Ising model on the maple-leaf lattice, with J₁, J₁′, J₁″, J₂′, J₂″ and J₃″

The infinite maple-leaf lattice consists of the integer points (x, y) with x + 3y not divisible by 7, with metric R² = x² + xy + y². Each site has a spin σ = ±1, and H = Σ J σᵢσⱼ, counting each pair once, with couplings labelled by symmetry class.

class | R² | example | pairs per site
1 | 1 | (1,0) to (2,0) | 1
1′ | 1 | (1,0) to (0,1) | 1
1″ | 1 | (0,1) to (1,1) | 1/2
2′ | 3 | (2,0) to (0,1) | 1
2″ | 3 | (1,0) to (0,2) | 1/2
3″ | 4 | (−1,0) to (1,0), no site at its midpoint | 1/2

Bound the ground-state energy per site, E₀, for (J₁, J₁′, J₁″, J₂′, J₂″, J₃″) = (3, 1, −1, 1, 1, 2), (20, −5, 14, −2, 3, −3), (6, 3, 5, −5, −6, 1), (4, −2, −1, 1, 1, 1) and (3, 1, 1, 1, −1, 1).

With spatial averages C = ⟨σᵢσⱼ⟩, the energy per site is E = J₁C₁ + J₁′C₁′ + (1/2)J₁″C₁″ + J₂′C₂′ + (1/2)J₂″C₂″ + (1/2)J₃″C₃″. An inequality that holds in every state of a small cluster can be averaged over all the cluster's symmetry images. That makes it a linear constraint on these moments in any configuration, periodic or not. Below, a, b, c, … are the values on a cluster's sites, in order, and brackets give the classes of their pairs. Each step adds a constraint that the last optimum violates, and minimizes E again. The steps were picked from a wider search, with the final certificate known.

For (3, 1, −1, 1, 1, 2), E = 3C₁ + C₁′ − (1/2)C₁″ + C₂′ + (1/2)C₂″ + C₃″. Term by term, E ≥ −7 at the moments (C₁, C₁′, C₁″, C₂′, C₂″, C₃″) = (−1, −1, 1, −1, −1, −1).
On the triangle a (1,0), b (2,0), c (0,1) [ab in class 1; ac in 1′; bc in 2′], ⟨(a+b+c)²⟩ = 3 + 2C₁ + 2C₁′ + 2C₂′ ≥ 1, as the sum is odd, so L₁ = 1 + C₁ + C₁′ + C₂′ ≥ 0. It was −2 at the last optimum; now linear programming gives E ≥ −5 at (−1, −1, 1, 1, −1, −1).
On the equilateral triangle a (1,0), b (2,0), c (1,1) [all pairs in class 1], (a+b+c)² ≥ 1 gives L₂ = 1 + 3C₁ ≥ 0. It was −2; now E ≥ −11/3 at (−1/3, −1, 1, 1/3, −1, −1).
On (1,0), (0,1), (0,2) [bc in 1; ab in 1′; ac in 2″], (a+b+c)² ≥ 1 gives L₃ = 1 + C₁ + C₁′ + C₂″ ≥ 0. It was −4/3, but (−1/3, 1/3, 1, −1, −1, −1) still reaches −11/3.
On (2,0), (0,1), (1,1) [ac in 1; bc in 1″; ab in 2′], (a+b−c)² ≥ 1 gives L₄ = 1 − C₁ − C₁″ + C₂′ ≥ 0. It was −2/3; now E ≥ −10/3 at (−1/3, −1/3, 1, −1/3, −1/3, −1).
The certificate is E + 10/3 = (1/2)L₁ + (5/6)L₂ + (1/2)L₃ + (1/2)L₄ + (1 + C₃″), in which no term is negative. From above, a search of periodic cells suggests σ = −1 only at (1,−1), (−1,0), (3,0), (4,0), (0,1), (1,1), (5,1), (0,2), (3,2), (0,3), (0,4), (0,5), with periods (6,−2), (2,4) (24-site cell). Per cell 16 of 24, 16 of 24, 0 of 12, 16 of 24, 8 of 12 and 12 of 12 pairs are antiparallel, which matches the optimum, so E₀ = −10/3.
Relative to the ordering energy (a uniformly random configuration’s energy minus this one’s), 10/3, the gap went 110%, 50%, 10%, 10%, 0, and dropping one constraint reopens it to 20% (L₁), 50% (L₂), 10% (L₃) or 10% (L₄). For general couplings the multipliers are (2J₁′ − J₂″)/2 on L₁, (2J₁ − 4J₁′ + 2J₂′ + J₂″)/6 on L₂, J₂″/2 on L₃, (2J₂′ + J₂″ − 2J₁′)/2 on L₄, (2J₁′ − J₁″ − 2J₂′ − J₂″)/2 on (1 − C₁″) and J₃″/2 on (1 + C₃″). Varying J₃″ alone, the proof holds for J₃″ ≥ 0. Below 0 the structure is beaten by σ = −1 only where x − 4y ≡ 1, 3, 4, 5, 6, 12, 16, 17, 20 mod 21 (18-site cell), with moments (−1/3, 1/3, 1/3, −1, −1, 1/3).

For (20, −5, 14, −2, 3, −3), E = 20C₁ − 5C₁′ + 7C₁″ − 2C₂′ + (3/2)C₂″ − (3/2)C₃″. With L₁ to L₄, E ≥ −71/3 at (−1/3, 1, −1, 1, −1, 1).
On (1,0), (0,1), (1,1) [ac in 1; ab in 1′; bc in 1″], (b+c−a)² ≥ 1 gives L₅ = 1 − C₁ − C₁′ + C₁″ ≥ 0. It was −2/3; now E ≥ −61/3 at (−1/3, 1/3, −1, 1, −1, 1).
On the sites of L₄, (b+c−a)² ≥ 1 gives L₆ = 1 − C₁ + C₁″ − C₂′ ≥ 0. It was −2/3; now E ≥ −19 at (−1/3, 1, −1/3, 1, −1, 1).
On the sites of L₁, (a+b−c)² ≥ 1 gives L₇ = 1 + C₁ − C₁′ − C₂′ ≥ 0. It was −4/3, but (−1/3, 1/3, −1, 1/3, −1, 1) still reaches −19.
On a (−1,1), b (−1,0), c (1,0), d (0,2) [ab in 1′; da in 2′; cd in 2″; bc in 3″], one of a = b, b = c, c ≠ d, d = a must fail. Their failure rates obey (1 − C₁′)/2 + (1 − C₃″)/2 + (1 + C₂″)/2 + (1 − C₂′)/2 ≥ 1, or L₈ = 2 − C₁′ − C₂′ + C₂″ − C₃″ ≥ 0. It was −2/3; now E ≥ −18 at (−1/3, 1/3, −1, 1/3, −1, 1/3).
The certificate is E + 18 = (15/2)L₂ + 3L₅ + (1/2)L₇ + (3/2)L₈ + 4(1 + C₁″). Take σ = −1 only at (0,−1), (−1,0), (1,0), (2,0), (4,0), (5,0), (0,1), (3,1), (5,1), (3,2), (4,2), (0,4), with periods (6,−2), (2,4) (24-site cell). Per cell 16 of 24, 8 of 24, 12 of 12, 8 of 24, 8 of 12 and 0 of 12 pairs are antiparallel, and the moments are (−1/3, 1/3, −1, 1/3, −1/3, 1), so E₀ = −18.
Relative to the ordering energy, 18, the gap went 31%, 13%, 5.6%, 5.6%, 0, and dropping one constraint reopens it to 83% (L₂), 11% (L₅) or 5.6% (L₈). Dropping just L₇ costs nothing. The simpler choice of σ = −1 only where 2x − y ≡ 1, 3, 5, 8, 11, 12 mod 14 (12-site cell) has moments (−1/3, 1/3, −1, 1/3, −1, −1/3), so the certificate's nonzero term is L₈ = 2/3, and it lies (3/2)·(2/3) = 1 above the lower bound.

For (6, 3, 5, −5, −6, 1), E = 6C₁ + 3C₁′ + (5/2)C₁″ − 5C₂′ − 3C₂″ + (1/2)C₃″. With L₁ to L₈, E ≥ −43/3 at (−1/3, −1, −1/3, 1, 1, −1).
On the sites of L₅, (a+b+c)² ≥ 1 gives L₉ = 1 + C₁ + C₁′ + C₁″ ≥ 0. It was −2/3; now E ≥ −38/3 at (−1/3, −1, 1/3, 1, 1, −1).
On the sites of L₄, (a−b+c)² ≥ 1 gives L₁₀ = 1 + C₁ − C₁″ − C₂′ ≥ 0. It was −2/3; now E ≥ −37/3 at (−1/3, −1/3, −1/3, 1, 1, −1).
On a (0,3), b (0,2), c (1,0), d (2,1) [ab in 1′; cd in 2′; bc in 2″; da in 3″], one of a = b, b = c, c = d, d ≠ a must fail. Their failure rates obey (1 − C₁′)/2 + (1 − C₂″)/2 + (1 − C₂′)/2 + (1 + C₃″)/2 ≥ 1, or L₁₁ = 2 − C₁′ − C₂′ − C₂″ + C₃″ ≥ 0. It was −2/3; now E ≥ −12 at (−1/3, −1/3, −1/3, 1, 1, −1/3).
The certificate is E + 12 = (1/2)L₂ + (7/2)L₉ + L₁₀ + (1/2)L₁₁ + (7/2)(1 − C₂′) + (5/2)(1 − C₂″). Take σ = +1 only where x − y ≡ 0 mod 3 (18-site cell). Per cell 12 of 18, 12 of 18, 6 of 9, 0 of 18, 0 of 9 and 6 of 9 pairs are antiparallel, which matches the optimum, so E₀ = −12.
Relative to the ordering energy, 12, the gap went 19%, 5.6%, 2.8%, 0, and dropping one constraint reopens it to 19% (L₉), 5.6% (L₁₀) or 2.8% (L₁₁). Dropping just L₂ costs nothing. As C₃″ = −1/3 − (2/3)L₂ + L₉ + L₁₀ + L₁₁ − 2(1 − C₂′) − (1 − C₂″), any configuration within ε of E₀ has −1/3 − (4/3)ε ≤ C₃″ ≤ −1/3 + 2ε.

For (4, −2, −1, 1, 1, 1), E = 4C₁ − 2C₁′ − (1/2)C₁″ + C₂′ + (1/2)C₂″ + (1/2)C₃″. With L₁ to L₁₁, E ≥ −11/2 at (−1/3, 1, 1/3, −1, −1, −1).
On the sites of L₁, (b+c−a)² ≥ 1 gives L₁₂ = 1 − C₁ − C₁′ + C₂′ ≥ 0. It was −2/3; now E ≥ −31/6 at (−1/3, 1, 1, −1/3, −1, −1).
On the sites of L₅, (a−b+c)² ≥ 1 gives L₁₃ = 1 + C₁ − C₁′ − C₁″ ≥ 0. It was −4/3; now E ≥ −9/2 at (−1/3, 1, −1/3, −1/3, −1, −1).
On the sites of L₃, (a−b+c)² ≥ 1 gives L₁₄ = 1 − C₁ − C₁′ + C₂″ ≥ 0. It was −2/3; now E ≥ −25/6 at (−1/3, 1, −1/3, −1/3, −1/3, −1).
On the sites of L₈, one of a = b, b ≠ c, c ≠ d, d ≠ a must fail. Their failure rates obey (1 − C₁′)/2 + (1 + C₃″)/2 + (1 + C₂″)/2 + (1 + C₂′)/2 ≥ 1, or L₁₅ = 2 − C₁′ + C₂′ + C₂″ + C₃″ ≥ 0. It was −2/3; now E ≥ −23/6 at (−1/3, 1, −1/3, −1/3, −1/3, −1/3).
On a (1,0), b (0,1), c (−1,1), d (−1,0) [ab, bc, cd in 1′; da in 3″], one of a = b, b = c, c = d, d ≠ a must fail. Their failure rates obey 3(1 − C₁′)/2 + (1 + C₃″)/2 ≥ 1, or L₁₆ = 2 − 3C₁′ + C₃″ ≥ 0. It was −4/3; now E ≥ −11/3 at (−1/3, 2/3, 0, −2/3, −2/3, 0).
The certificate is E + 11/3 = (17/12)L₂ + (5/8)L₁₂ + (1/2)L₁₃ + (1/8)L₁₄ + (3/8)L₁₅ + (1/8)L₁₆. Take σ = −1 only where 4x + 5y ≡ 1, 2, 3, 6, 8, 11, 12, 13, 18, 19, 23, 24 mod 28 (24-site cell). Per cell 16 of 24, 4 of 24, 6 of 12, 20 of 24, 10 of 12 and 6 of 12 pairs are antiparallel, which matches the optimum, so E₀ = −11/3.
Relative to the ordering energy, 11/3, the gap went 50%, 41%, 23%, 14%, 4.5%, 0, and dropping one constraint reopens it to 77% (L₂), 7.6% (L₁₂), 9.1% (L₁₃), 1.5% (L₁₄), 14% (L₁₅) or 4.5% (L₁₆). For general couplings the multipliers are (4J₁ − 2J₁′ + 3J₁″ + 2J₂′ + J₂″ − 3J₃″)/12 on L₂, (J₁″ + 6J₂′ − 2J₁′ − J₂″ − 3J₃″)/8 on L₁₂, −J₁″/2 on L₁₃, (J₁″ + 3J₂″ − 2J₁′ − 2J₂′ − 3J₃″)/8 on L₁₄, (2J₁′ − J₁″ + 2J₂′ + J₂″ + 3J₃″)/8 on L₁₅ and (J₁″ + J₃″ − 2J₁′ − 2J₂′ − J₂″)/8 on L₁₆. Varying J₂′ alone, the proof holds for 1/6 ≤ J₂′ ≤ 3/2. Above 3/2 the structure is beaten by σ = −1 only where x − 4y ≡ 1, 3, 4, 5, 6, 12, 16, 17, 20 mod 21 (18-site cell), with moments (−1/3, 1/3, 1/3, −1, −1, 1/3).

For (3, 1, 1, 1, −1, 1), E = 3C₁ + C₁′ + (1/2)C₁″ + C₂′ − (1/2)C₂″ + (1/2)C₃″. With L₁ to L₁₆, E ≥ −19/6 at (−1/3, 1/3, −1, −1, 1, −1).
On the sites of L₄, (a+b+c)² ≥ 1 gives L₁₇ = 1 + C₁ + C₁″ + C₂′ ≥ 0. It was −4/3; now E ≥ −17/6 at (−1/3, −1/3, −1/3, −1/3, 1, −1).
On a (0,2), b (1,0), c (2,1), d (0,3) [da in 1′; bc in 2′; ab in 2″; cd in 3″], one of a = b, b ≠ c, c ≠ d, d ≠ a must fail. Their failure rates obey (1 − C₂″)/2 + (1 + C₂′)/2 + (1 + C₃″)/2 + (1 + C₁′)/2 ≥ 1, or L₁₈ = 2 + C₁′ + C₂′ − C₂″ + C₃″ ≥ 0. It was −2/3; now E ≥ −5/2 at (−1/3, −1/3, −1/3, −1/3, 1, −1/3).
On a (1,0), b (2,0), c (3,0), d (0,1), e (1,1), f (2,1), g (−1,2), k (0,2), l (2,2), m (0,3), add these lines, whose means follow the arrows:
  2(ab + ae + dg) + be + cf + dk + gk → 10C₁
  ad + bc + ef + fl → 4C₁′
  bf + de → 2C₁″
  2af + cl + eg → 4C₂′
  −(ak + gm) → −2C₂″
  fm + kl → 2C₃″
  lm − fk → 0, in a further class 2, with R² = 3
  ac + ag − (bk + dm) → 0, in a further class 3, with R² = 4
Over 2¹⁰ states the least sum is −8, so L₁₉ = 4 + 5C₁ + 2C₁′ + C₁″ + 2C₂′ − C₂″ + C₃″ ≥ 0. It was −2/3; now E ≥ −13/6 at (−1/3, −1, 1/3, 1/3, 1, −1/3).
The certificate is E + 13/6 = (1/6)L₂ + (1/2)L₁₉. Take σ = −1 only where 2x − y ≡ 1, 2, 5, 6, 10, 11 mod 14 (12-site cell). Per cell 8 of 12, 12 of 12, 2 of 6, 4 of 12, 2 of 6 and 6 of 6 pairs are antiparallel, and the moments are (−1/3, −1, 1/3, 1/3, 1/3, −1), so E₀ = −13/6.
Relative to the ordering energy, 13/6, the gap went 46%, 31%, 15%, 0, and dropping one constraint reopens it to 15% (L₂) or 15% (L₁₉). The simpler choice of σ = +1 only where 2x − y ≡ 3, 4 mod 7 (6-site cell) has moments (−1/3, −1/3, 1, −1/3, 1, 1), so the certificate's nonzero term is L₁₉ = 2, and it lies (1/2)·2 = 1 above the lower bound.

The searches whose results were kept took 0.5 s.